Raising a lower bound one Pauli string at a time: 6 electrons in 7 orbitals of [CH₂=CHCH₂···H···H]⁺ with H1 1.49 Å from C2 and 0.89 Å from H10

The reacting complex [CH₂=CHCH₂···H···H]⁺, with H1 1.49 Å from C2 and 0.89 Å from H10, in a straight line. Bond lengths in Å: C3–C4 1.32; C2–H6 1.09. We keep 6 electrons in 7 delocalized RHF/6-31G orbitals, named by their main parts, and freeze the other 18. Filled in the mean field: 1 = σ(C2–H1–H10) + σ(C2–H6), 2 = σ(C2–H1–H10) − σ(C2–H6), 3 = π(C3–C4). Empty: 4 = σ*(H1–H10) + π*(C3–C4) + p(C2), 5 = π*(C3–C4), 6 = σ*(C2–H6), 7 = σ*(H1–H10) − p(C2).

We keep only the states in which each of the orbital pairs (1, 6), (2, 7) and (3, 5) holds one up and one down electron. Orbital 4 stays empty. Each electron is then a qubit, which is 0 in the first orbital of its pair and 1 in the second. Qubits 1, 2 and 3 are the pairs' up electrons, and 4, 5 and 6 their down electrons. Leaving out states can only raise the energy, so a lower bound for these qubits is not one for the whole active space. In Pauli strings, with rounded coefficients in millihartree and without its constant or any very small terms, H is defined as the average of this sum and its image under the exchange of qubits 1 ↔ 4, 2 ↔ 5 and 3 ↔ 6:
−3 X1 − 891 Z1 − 17 X2 − 825 Z2 − 11 X3 − 363 Z3 + 32 X1X2 − 11 X1Z2 + 38 Y1Y2 + 3 Z1X2 − 37 Z1Z2 + 18 X1X3 + 126 X1X4 + 35 X1Z4 + 13 Z1Z4 − 61 X1X5 − 19 X1Z5 + 5 Z1X5 + 3 Z1Z5 + 11 X1X6 − 25 X2X3 − 11 Y2Y3 − 3 Z2X3 − 11 Z2Z3 + 101 X2X5 + 9 X2Z5 + 8 Z2Z5 + 12 X2X6 − 2 Z2X6 + 110 X3X6 + 15 X3Z6 + 6 Z3Z6

E₀ is the lowest eigenvalue of this H. Its energy is linear in the moments, the expectation values of Pauli strings. As H is real, we can take the state to be real, so that strings with an odd number of Y's have moment zero. We also average the state over the exchange, so that a string and its image have the same moment. Minimizing ⟨H⟩ over all values of the moments that meet a chosen set of necessary conditions is a semidefinite program, and gives a lower bound (the moment or sum-of-squares hierarchy, or bootstrap).

The conditions that we impose are:
- Box bounds: every moment is within ±1.
- The square O†O has ⟨O†O⟩ ≥ 0 for every real combination O of the operators in a chosen basis, so that their moment matrix ⟨A†B⟩ is positive semidefinite. The basis can hold 1 and any string on one or two qubits, times i if it has an odd number of Y's. Products follow from X² = Y² = Z² = 1, XY = iZ, YZ = iX and ZX = iY. A moment enters the program when it first appears in H or in a condition, so a larger basis can bring new unknowns. So we test a candidate on the known part of its matrix, leaving out the operators whose products with it are new moments.

This H is small enough to diagonalize, so we do that first. To make a trial state, we take the main kets of the exact lowest state, and optimize and round their amplitudes. This trial state, which we don't normalize, gives an upper bound. Its kets give the qubits in order, with Z = 1 on 0 and Z = −1 on 1.
ψ = 200|000000⟩ − 29|001001⟩ − 14|100100⟩ − 12|010010⟩ + 4|010100⟩ + 4|100010⟩ + 2|011000⟩ − 2|001010⟩ − 2|010001⟩ + 2|101101⟩ + 2|000011⟩ + 2|011011⟩ − |101000⟩ + |110110⟩ − |000101⟩
Its energy is U ≈ −2128.960, and its correlation energy, counted from its first ket, is 32. By the gap we mean U minus the lower bound, and by a gain or loss a rise or fall of the lower bound. We also use E₀ to judge our progress and decide when to stop.

We start with these operators in the basis:
Basis: 1, X1, Z1, X2, Z2, X3, Z3, X4, Z4, X5, Z5, X6, Z6
The bound is then −2621.

At each step we look for single operators or small groups that would rule out the current minimizer, and shortlist them, mainly by cheap estimates that use ψ. We try each candidate by solving again, and keep the one that raises the bound most per operator. Those that we show or work through are picked afterwards: the winner, and a sample that favours large gains and violations. Choices are made before rounding, and ties or very near ties are broken arbitrarily. Gains, losses and computed bounds follow from the rounded gaps, so a very small gain or loss shows as zero. Moments, matrix entries, weights and other diagnostics are each rounded from unrounded values, so they can disagree in the last digits, or show as zero when small. Numbers are computed in floating point unless they are called proved. Proved bounds are rounded outwards, and the windows between them come from the printed numbers, as do percentages. By the minimizer we mean the optimal moments, taken near their analytic centre if they aren't unique.

The dual solution is a certificate: it writes ⟨H⟩ as the bound plus nonnegative terms, such as weighted squares. A term's slack is its value in ψ, so the slacks add up to the gap and show where the bound, or ψ, falls short. In a tight certificate, an operator's square can therefore have a large weight only if the operator nearly annihilates ψ. A certificate's split into squares isn't unique, so squares that we quote in different places can come from different splits. If a square averages to −v at the minimizer, forcing it up to zero should raise the bound by about kv²/2, where k is its stiffness. A new operator often gains more than that, since it allows other squares too. One extra solve gives the stiffness of every square: 1/k = gᵀ(∇²Φ)⁻¹g, where g is the gradient of that average with respect to the independent moments, and Φ = −μ Σ log det is the interior-point solver's barrier, summed over the blocks and scalar inequalities, at the central path's point with μ = gap/200. These estimates can be a poor guide, so we leave them out at steps where box bounds account for much of the gap, and out of a step's table, or its set of worked examples, if that has an estimate far above the gap.

Step 1. The gap is 492. We try 32 candidates, and show 10.
Terms with most slack, taking at most one from each block: the square of X1 + X4 − 0.14 X2 − 0.14 X5 + … with weight 74 has 131; 38(1 + ⟨Y1Y2⟩) has 38.
The off-diagonal moments that lower the minimizer's energy most, relative to ψ, are ⟨X1X4⟩ = −1.00 (−0.14 in ψ; coefficient 126 in ⟨H⟩, counting every term with this moment), ⟨X2X5⟩ = −1.00 (−0.12 in ψ; coefficient 101 in ⟨H⟩), ⟨X3X6⟩ = −1.00 (−0.28 in ψ; coefficient 110 in ⟨H⟩) and ⟨X1X5⟩ = 1.00 (0.04 in ψ; coefficient −61 in ⟨H⟩).
add | lowest eigenvector of the enlarged matrix | eigenvalue −v | eigenvector's square in ψ | k | kv²/2 | gain
iY1 | 0.8 X1 + 0.5 iY1 + 0.1 X2 + 0.1 X3 + … | −0.55 | 0.17 | 730 | 110 | 210
iY2 | 0.8 X2 + 0.5 iY2 + 0.1 X1 − 0.1 X3 + … | −0.55 | 0.16 | 2000 | 303 | 212
iY4 | 0.8 X4 + 0.5 iY4 + 0.1 X1 − 0.1 X2 + … | −0.55 | 0.17 | 730 | 110 | 210
iY4, iY5 | 0.5 X4 + 0.5 iY4 + 0.5 X5 + 0.5 iY5 + … | −1.0 | <0.01 | 1600 | 800 | 384
iX1Y2 | 0.6 Z1 − 0.6 Z2 − 0.6 iX1Y2 + … | −1.0 | 0.34 | 860 | 430 | 131
iZ1Y2 | 0.6 X1 + 0.6 X2 + 0.6 iZ1Y2 + … | −1.0 | 0.34 | 860 | 430 | 230
iY1X4 | 0.8 Z1 + 0.5 iY1X4 − 0.1 Z2 − 0.1 + … | −0.55 | 0.18 | 4300 | 650 | 140
iX4Y5 | 0.6 Z4 − 0.6 Z5 − 0.6 iX4Y5 + … | −1.0 | 0.34 | 860 | 430 | 131
X4Z5, Z4X5 | 0.5 X4 + 0.5 X5 − 0.5 X4Z5 − 0.5 Z4X5 + … | −1.0 | <0.01 | 1600 | 800 | 136
iY4Z5 | 0.6 X4 + 0.6 X5 + 0.6 iY4Z5 + … | −1.0 | 0.34 | 860 | 430 | 229
We keep iZ1Y2. To see why iZ1Y2 and X2 go together, note that iZ1Y2|000000⟩ = −X2|000000⟩. So this ket of ψ is annihilated by iZ1Y2 + X2. Its square averages to 0.038 in ψ, against 1.0 for iZ1Y2 alone. The new certificate has iZ1Y2 in the square of X2 + 0.9 iZ1Y2 + 0.2 X5 + 0.08 X1 + …, with weight 253, and its cross terms with iZ1Y2 supply all of the coefficient 38 of ⟨Y1Y2⟩ in ⟨H⟩.

Step 2. The gap is 261.8. We try 30 candidates, and show 8.
Terms with most slack: the square of X4 + 0.99 X1 + 0.15 X3 + 0.15 X6 + … with weight 68 has 119.
(a) The minimizer has ⟨X1X4⟩ = −1.00 (−0.14 in ψ; coefficient 126 in ⟨H⟩) and ⟨Z1⟩ = 0.98. For O = X1 + 0.7 iY1 + 0.7 X4,
⟨O†O⟩ = 1.98 − 1.4⟨Z1⟩ + 1.4⟨X1X4⟩ = 1.98 − 1.37 − 1.40 = −0.79, against 0.40 in ψ.
Adding iY1 would give the enlarged matrix the lowest eigenvalue −0.50, whose eigenvector's square has stiffness 520, which suggests a gain of 65. It gains 127.4.
(b) The minimizer has ⟨Y2Y3⟩ = 1 (−0.02 in ψ; coefficient −11 in ⟨H⟩), ⟨X2X3⟩ = 0.40 and ⟨Z2Z3⟩ = 0.98. For O = iZ5Y6 − 0.8 X5 + 0.8 X6,
⟨O†O⟩ = 2.28 − 1.6⟨Y2Y3⟩ − 1.6⟨Z2Z3⟩ − 1.28⟨X2X3⟩ = 2.28 − 1.60 − 1.57 − 0.51 = −1.40, against 0.75 in ψ.
Adding iZ5Y6 would bring in the new moment ⟨Z1Y2Z5Y6⟩, and give eigenvalue −0.74 and stiffness 250, so we expect 68. It gains 93.4.
Gains from other candidates: X1X4 → 101.0; iY1X4 → 111.1; iY1Z6 → 97.1; iY2Z3 → 17.7; iZ2Y3 → 93.8; X3Z6 → 96.2.
We keep iY1. Note that iY1|000000⟩ = −X1|000000⟩. So this ket of ψ is annihilated by iY1 + X1. Its square averages to 0.021 in ψ, against 1.0 for iY1 alone. The new certificate has iY1 in the square of X1 + 0.95 iY1 + 0.25 X4 + 0.11 X2 + …, with weight 252.

In tables, O combines the new operators, and perhaps some already in the basis, so that its square has a negative average at the minimizer.

Step 3. The gap is 134.4. We try 30 candidates, and show 8.
Terms with most slack: the square of X3 + 0.99 X6 + 0.08 X1 + 0.07 iY1 + … with weight 57 has 81.
Off the diagonal, the energy is lowered most by ⟨X3X6⟩ = −1.00 (−0.28 in ψ; coefficient 110 in ⟨H⟩), ⟨X2X5⟩ = −0.39 (−0.12 in ψ; coefficient 101 in ⟨H⟩) and ⟨X1X4⟩ = −0.28 (−0.14 in ψ; coefficient 126 in ⟨H⟩).
The minimizer has ⟨Y2Y3⟩ = 1 (−0.02 in ψ; coefficient −11 in ⟨H⟩), ⟨Z2⟩ = 0.99, ⟨Z3⟩ = 1.00 and ⟨X2X3⟩ = 0.29. For O = iY5 − iY6 + 0.7 X5 − 0.7 X6,
⟨O†O⟩ = 2.98 − 2⟨Y2Y3⟩ − 1.4⟨Z2⟩ − 1.4⟨Z3⟩ − 0.98⟨X2X3⟩ = 2.98 − 2.00 − 1.39 − 1.40 − 0.28 = −2.09, against 0.26 in ψ.
Adding iY5 and iY6 would bring in 4 new moments, and give eigenvalue −0.77 and stiffness 530, so we expect 157, except that a gain can't exceed the gap. They gain 131.5, and separately they gain 27.0 and 97.3.
Other candidates:
add | O | ⟨O†O⟩ | in ψ | gain
iY3 | X3 + 0.7 iY3 + 0.7 X6 | −0.82 | 0.24 | 97.3
iY6 | X6 + 0.7 X3 + 0.7 iY6 | −0.82 | 0.24 | 97.3
iY1X4 | Z1 − Z5 + 0.3 iY1X4 | −0.047 | 0.041 | 5.7
iY2Z3 | iY2Z3 + 0.8 X2 − 0.8 X3 | −1.3 | 0.75 | 23.3
iZ2Y3 | iZ2Y3 − 0.8 X2 + 0.8 X3 | −1.3 | 0.75 | 89.9
iY3X6 | Z3 + 0.7 iY3X6 − 0.7 | −0.82 | 0.24 | 94.8
Z3X6 | X6 + 0.7 X3 − 0.7 Z3X6 | −0.82 | 0.24 | 94.6
We keep iY3. Note that iY3|000000⟩ = −X3|000000⟩. So this ket of ψ is annihilated by iY3 + X3. Its square averages to 0.083 in ψ, against 1.0 for iY3 alone. The new certificate has iY3 in the square of X3 + 0.95 iY3 + 0.3 X6 − 0.05 X2 + …, with weight 183.

Step 4. The gap is 37.1. We try 29 candidates, and show 6.
Off the diagonal, the energy is lowered most by ⟨X2X5⟩ = −0.38 (−0.12 in ψ; coefficient 101 in ⟨H⟩), ⟨X1X4⟩ = −0.26 (−0.14 in ψ; coefficient 126 in ⟨H⟩), ⟨Y2Y3⟩ = 1 (−0.02 in ψ; coefficient −11 in ⟨H⟩) and ⟨X1X5⟩ = 0.14 (0.04 in ψ; coefficient −61 in ⟨H⟩).
The minimizer has ⟨X2X5⟩ = −0.38 (−0.12 in ψ; coefficient 101 in ⟨H⟩) and ⟨Z2⟩ = 0.993. For O = Z2 + 0.4 iY2X5 − 0.9,
⟨O†O⟩ = 1.97 + 0.8⟨X2X5⟩ − 1.8⟨Z2⟩ = 1.970 − 0.304 − 1.787 = −0.121, against 0.089 in ψ.
Adding iY2X5 would bring in the new moments ⟨Y2Y5⟩, ⟨Y1Y2X5⟩ and ⟨Y2Y3X5⟩. It gains 20.7.
Other candidates:
add | O | ⟨O†O⟩ | in ψ | gain
iY2 | iY2 − 0.7 iY3 − 0.7 iZ1Y2 | −0.81 | 0.60 | 34.6
iY5, iY6 | iY5 + 0.7 X5 − 0.7 iY6 | −0.81 | 0.61 | 34.2
iZ1Y5, iZ1Y6 | iZ1Y6 + 0.7 X6 − 0.7 iZ1Y5 | −0.82 | 0.67 | 13.5
iZ2Y3 | iZ2Y3 − 0.7 X2 + 0.7 X3 | −0.88 | 0.65 | 11.8
iY5X6 | Z6 − 0.7 Z5 + 0.7 iY5X6 | −0.88 | 0.65 | 9.6
We keep iY2. Note that iY2|000000⟩ = −X2|000000⟩. So this ket of ψ is annihilated by iY2 + X2. Its square averages to 0.017 in ψ, against 1.0 for iY2 alone. The new certificate has iY2 in the square of X2 + 0.94 iY2 + 0.12 X5 + 0.05 X1 + …, with weight 410.

Step 5. The gap is 2.457. We try 30 candidates, and show 9.
The minimizer has ⟨Z3Z6⟩ = 0.81 (1.00 in ψ), ⟨Z3⟩ = 0.952 and ⟨X3X6⟩ = −0.30. For O = X3 + 0.5 iY3 − 0.5 X3Z6 + 0.3 X6,
⟨O†O⟩ = 1.59 − 2⟨Z3⟩ + 0.6⟨X3X6⟩ + 0.5⟨Z3Z6⟩ = 1.590 − 1.904 − 0.180 + 0.405 = −0.089, against 0.0023 in ψ.
Adding X3Z6 would bring in 8 new moments, and give eigenvalue −0.057 and stiffness 3100, so we expect 5.0, except that a gain can't exceed the gap. It gains 1.271.
Gains from other candidates: Z1X4 and iZ1Y4 → 0.524; iY2Z3 → 0.419; Z2Z3 → 0.254; X2X5 → 0.465; iY3Z5 → 0.426; Z3Z5 → 0.444; X3X6 → 1.269; Z3Z6 → 0.603.
We keep X3Z6.

Step 6. The gap is 1.186. We try 29 candidates, and show 8.
Terms with most slack: the square of X1 + 0.99 iY1 + 0.43 Z1 − 1.1 + … with weight 32 has 0.56.
Off the diagonal, the energy is lowered most by ⟨X1X4⟩ = −0.145 (−0.139 in ψ; coefficient 126 in ⟨H⟩), ⟨X2X5⟩ = −0.1236 (−0.1203 in ψ; coefficient 101 in ⟨H⟩), ⟨X1X5⟩ = 0.044 (0.039 in ψ; coefficient −61 in ⟨H⟩) and ⟨X1X2⟩ = −0.013 (−0.005 in ψ; coefficient 32 in ⟨H⟩).
The minimizer has ⟨Z2Z3⟩ = 0.979 (0.951 in ψ) and ⟨X3X6⟩ = −0.286. For O = Z5 − Z6 − 0.3 iX3Y6,
⟨O†O⟩ = 2.09 − 2⟨Z2Z3⟩ + 0.6⟨X3X6⟩ = 2.090 − 1.958 − 0.172 = −0.040, against 0.018 in ψ.
Adding iX3Y6 would bring in 4 new moments, and give eigenvalue −0.029 and stiffness 640, so we expect 0.27. It gains 0.153.
Other candidates:
add | eigenvector | −v | in ψ | k | kv²/2 | gain
iY4, Z1X4 | 0.8 X4 + 0.4 iY4 − 0.4 Z1X4 + 0.1 X1 + … | −0.014 | 0.0007 | 19000 | 1.9 | 0.516
X1X4 | 0.4 Z1 + 0.4 Z4 − 0.1 X1X4 − 0.8 + … | −0.014 | 0.0007 | 19000 | 1.9 | 0.496
X1Z4 | 0.8 X1 + 0.4 iY1 − 0.4 X1Z4 + 0.1 X4 + … | −0.014 | 0.0007 | 19000 | 1.9 | 0.495
Z2Z3 | 0.5 Z2 − 0.5 Z3 + 0.5 Z2Z3 − 0.5 + … | −0.012 | 0.016 | 550 | 0.040 | 0.036
iY2Z6 | 0.8 X2 + 0.4 iY2 + 0.3 iY2Z6 + 0.2 iZ1Y2 + … | −0.0054 | 0.0065 | 1800 | 0.026 | 0.111
iY3X6 | 0.8 Z3 − 0.5 Z2 − 0.4 Z5 + 0.2 iY3X6 + … | −0.029 | 0.012 | 640 | 0.27 | 0.153
iZ5Y6 | 0.7 X6 + 0.7 iZ5Y6 + 0.2 X3 + … | −0.020 | 0.0075 | 610 | 0.12 | 0.101
We keep X1X4. The new certificate has X1X4 in the square of X1 + iY1 − 0.24 X1X4 − 1.76 + …, with weight 11.

Step 7. The gap is 0.690. We try 30 candidates, and show 10.
Terms with most slack: the square of Z2 − 0.81 Z3 − 0.71 X1 − 1.13 + … with weight 8.7 has 0.44.
(a) The minimizer has ⟨X1Z3X4⟩ = −0.218 (−0.13 in ψ; coefficient 0 in ⟨H⟩), ⟨Z1⟩ = 0.989, ⟨Z3⟩ = 0.96 and ⟨X1X4⟩ = −0.14. For O = X1X4 + iY1X4 + 0.7 Z3 − 0.5,
⟨O†O⟩ = 2.74 − 2⟨Z1⟩ + 1.4⟨X1Z3X4⟩ − ⟨X1X4⟩ − 0.7⟨Z3⟩ = 2.740 − 1.978 − 0.305 + 0.140 − 0.672 = −0.075, against 0.042 in ψ.
Adding iY1X4 would bring in the new moments ⟨Y1Y4⟩ and ⟨Y1Y3X4⟩, and give eigenvalue −0.033 and stiffness 4.8, so we expect 0.003. It gains 0.018.
(b) The minimizer has ⟨Z2Z3⟩ = 0.977 (0.951 in ψ) and ⟨X3X6⟩ = −0.286. For O = X3 + iZ2Y3 + 0.3 X6,
⟨O†O⟩ = 2.09 − 2⟨Z2Z3⟩ + 0.6⟨X3X6⟩ = 2.090 − 1.954 − 0.172 = −0.036, against 0.018 in ψ.
Adding iZ2Y3 would bring in the new moments ⟨Y1Z2Y3⟩ and ⟨Z2Z3Z6⟩, and give eigenvalue −0.018 and stiffness 670, so we expect 0.11. It gains 0.190.
Gains from other candidates: iX1Y4 → 0.017; Z1X4 and iY1Z6 → 0.013; iY2Z3 → 0.177; Z2Z4 → 0.024; iX2Y5 → 0.089; X2Z5 → 0.033; iX3Y6 → 0.157; iY3X6 → 0.157.
We keep iZ2Y3. The new certificate has iZ2Y3 in the square of X3 + 0.95 X2 + 0.93 iY3 + 0.04 iZ2Y3 + …, with weight 124.

Step 8. The gap is 0.500. We try 29 candidates, and show 10.
(a) The minimizer has ⟨Z1Z3⟩ = 0.9632 (0.948 in ψ) and ⟨X3X6⟩ = −0.284. For O = Z4 − Z6 − 0.3 iX3Y6,
⟨O†O⟩ = 2.09 − 2⟨Z1Z3⟩ + 0.6⟨X3X6⟩ = 2.0900 − 1.9264 − 0.1704 = −0.0068, against 0.023 in ψ.
Adding iX3Y6 would bring in 4 new moments, and give eigenvalue −0.0079 and stiffness 7.2, so we expect less than 0.001. It gains 0.001. The new minimizer satisfies this square mainly by moving ⟨Z1Z3⟩ from 0.963 to 0.951.
(b) The minimizer has ⟨Z2Z5⟩ = 0.966 (0.998 in ψ), ⟨Z2⟩ = 0.9912 and ⟨X2X5⟩ = −0.123. For O = X2 + 0.5 iY2 − 0.5 X2Z5 + 0.1 X5,
⟨O†O⟩ = 1.51 − 2⟨Z2⟩ + 0.2⟨X2X5⟩ + 0.5⟨Z2Z5⟩ = 1.5100 − 1.9824 − 0.0246 + 0.4830 = −0.0140, against 0.0016 in ψ.
Adding X2Z5 would bring in 12 new moments, and give eigenvalue −0.010 and stiffness 20000, so we expect 1.0, except that a gain can't exceed the gap. It gains 0.231.
Gains from other candidates: iX1Y4 → 0.011; X1Z4, Z2X4 and Z3X4 → 0.024; iY1X4 → 0.011; iY2Z4 → 0.007; Z2Z4 → 0.014; X2X5 → 0.230; X2Z5 and iY2Z5 → 0.259; Z3X6 → 0.005.
We keep X2Z5. Note that X2Z5|000000⟩ = X2|000000⟩. So this ket of ψ is annihilated by X2Z5 − X2. Its square averages to 0.017 in ψ, against 1.0 for X2Z5 alone. The new certificate has X2Z5 in the square of X2 + 0.51 iY2 − 0.49 X2Z5 + 0.12 X5 + …, with weight 19.

Step 9. The gap is 0.269. We try 29 candidates, and show 10.
Off the diagonal, the energy is lowered most by ⟨X1X5⟩ = 0.043 (0.039 in ψ; coefficient −61 in ⟨H⟩), ⟨X1Z4⟩ = −0.007 (0.000 in ψ; coefficient 35 in ⟨H⟩) and ⟨X1X2⟩ = −0.012 (−0.005 in ψ; coefficient 32 in ⟨H⟩).
add | eigenvector | −v | in ψ | k | kv²/2 | gain
iY4 | 0.5 X4 + 0.5 iY4 − 0.5 X2Z5 + 0.5 X2 + … | −0.022 | 0.0010 | 150 | 0.036 | 0.011
iY1Z2, iY1Z5 | 0.6 X1 + 0.5 iY1 + 0.4 iY1Z2 − 0.4 iY1Z5 + … | −0.0015 | 0.00058 | 39000 | 0.044 | 0.022
X1Z3, iY1Z3, Z1X4 | 0.6 X4 − 0.6 Z1X4 + 0.3 X1Z3 − 0.3 iY1Z3 + … | −0.16 | 0.037 | 0.14 | 0.002 | 0.003
iX1Y4 | 0.6 X1X4 + 0.5 iX1Y4 + 0.4 Z6 + 0.4 Z3 + … | −0.19 | 0.057 | 0.089 | 0.002 | 0.003
iY1X4 | 0.6 X1X4 + 0.5 iY1X4 + 0.4 Z3 + 0.4 Z6 + … | −0.19 | 0.057 | 0.089 | 0.002 | 0.004
Z1Z6 | 0.7 Z6 − 0.6 Z1Z6 + 0.3 X1X4 − 0.2 + … | −0.082 | 0.040 | 0.38 | 0.001 | 0.000
X2X4 | 0.6 Z4 − 0.5 Z5 + 0.06 X2X4 − 0.5 + … | −0.0035 | 0.0017 | 5800 | 0.036 | 0.022
iY2Z5 | 0.6 X2Z5 + 0.5 iY2Z5 + 0.4 X2 + 0.4 iY2 + … | −0.0025 | 0.0021 | 5500 | 0.017 | 0.028
Z2X5 | 0.5 Z2X5 − 0.5 X5 − 0.5 X1 − 0.4 iY1 + … | −0.024 | 0.0012 | 480 | 0.14 | 0.019
Z3X6 | 0.6 X2 + 0.5 Z3X6 − 0.5 X6 + 0.4 iY2 + … | −0.014 | 0.0010 | 90 | 0.009 | 0.004
We keep iY2Z5.

With 9 operators added, the bound is −2129.201 and the gap is 0.241. We stop here, because little is left to gain in this way.

Putting every allowed operator into the basis would leave a gap of 0.150.

To see which of the first 8 choices still matter, we take each out of the final basis in turn:
operators | gain when added | loss if removed now
iZ1Y2 | 230 | 0.635
iY1 | 127.4 | 9.15
iY3 | 97.3 | 1.244
iY2 | 34.6 | 2.80
X3Z6 | 1.271 | 1.013
X1X4 | 0.496 | 0.510
iZ2Y3 | 0.190 | 0.393
X2Z5 | 0.231 | 0.246

A cheaper search takes the candidate with the highest score per operator at each step, without trying the others. Let −v be the lowest eigenvalue that the candidate's block would have at the minimizer, and s the average in ψ of that eigenvector's square. From the same start, each score picks up to 9 operators, and stops sooner if it finds no candidate that fits. These are its picks, and the gap after each:
By the violation v: iX1Y2 → 361; iZ2Y3 → 234.0; iY1X4 → 126.5; iY2X5 → 82.7; iY1X2 → 42.5; iY2X3 → 26.88; iZ3Y4 → 23.97; iX1Y4 → 18.12; iX2Y5 → 15.67.
By the relative violation v/(v + s): iX3Y6 → 391; iY3X6 → 389; X3Z6 → 389; iY5 → 182.9; X2X5 → 182.8; iY4 → 13.03; X1X4 → 12.60; X1Z5 → 12.16; X2Z5 → 12.16.
By their product v²/(v + s): iX2Y3 and iY2X3 → 437; iX1Y2 → 312; iY3X6 → 221.7; iY1X4 → 120.1; iY2X5 → 72.3; iY1X2 → 21.77; iX3Y6 → 19.49; iY3X4 → 12.04.
The search above left 0.241 after 9 operators.

The sum-of-squares certificate for the conditions that we chose, rounded to rational numbers and verified in exact arithmetic, proves E₀ ≥ −2129.202. These are some of its main squares:
weight | operator | slack
453 | X2 + 0.87 iY2 + 0.11 X5 − 0.05 X2Z5 + … | 0.078
439 | X1 + 0.99 iY1 + 0.14 X4 − 0.04 X5 + … | 0.091
195 | X3 + 0.91 iY3 + 0.28 X6 + 0.05 Z6 + … | 0.041
18 | X2Z5 + 0.9 iY2Z5 − 0.1 X5 + 0.05 iZ1Y2 + … | 0.005
6.2 | Z4 + Z1 − 0.28 X1X4 − 2.07 + … | 0.024
1.0 | X3Z6 + 0.86 iY3 + 0.48 iY2 − 0.43 iY2Z5 + … | 0.002

With the trial state, we have proved −2129.202 ≤ E₀ ≤ −2128.960, a window of 0.242, or 0.76% of ψ's correlation energy. Our earlier diagonalization gave E₀ ≈ −2129.110, so the lower bound is off by 0.092 and the upper by 0.150.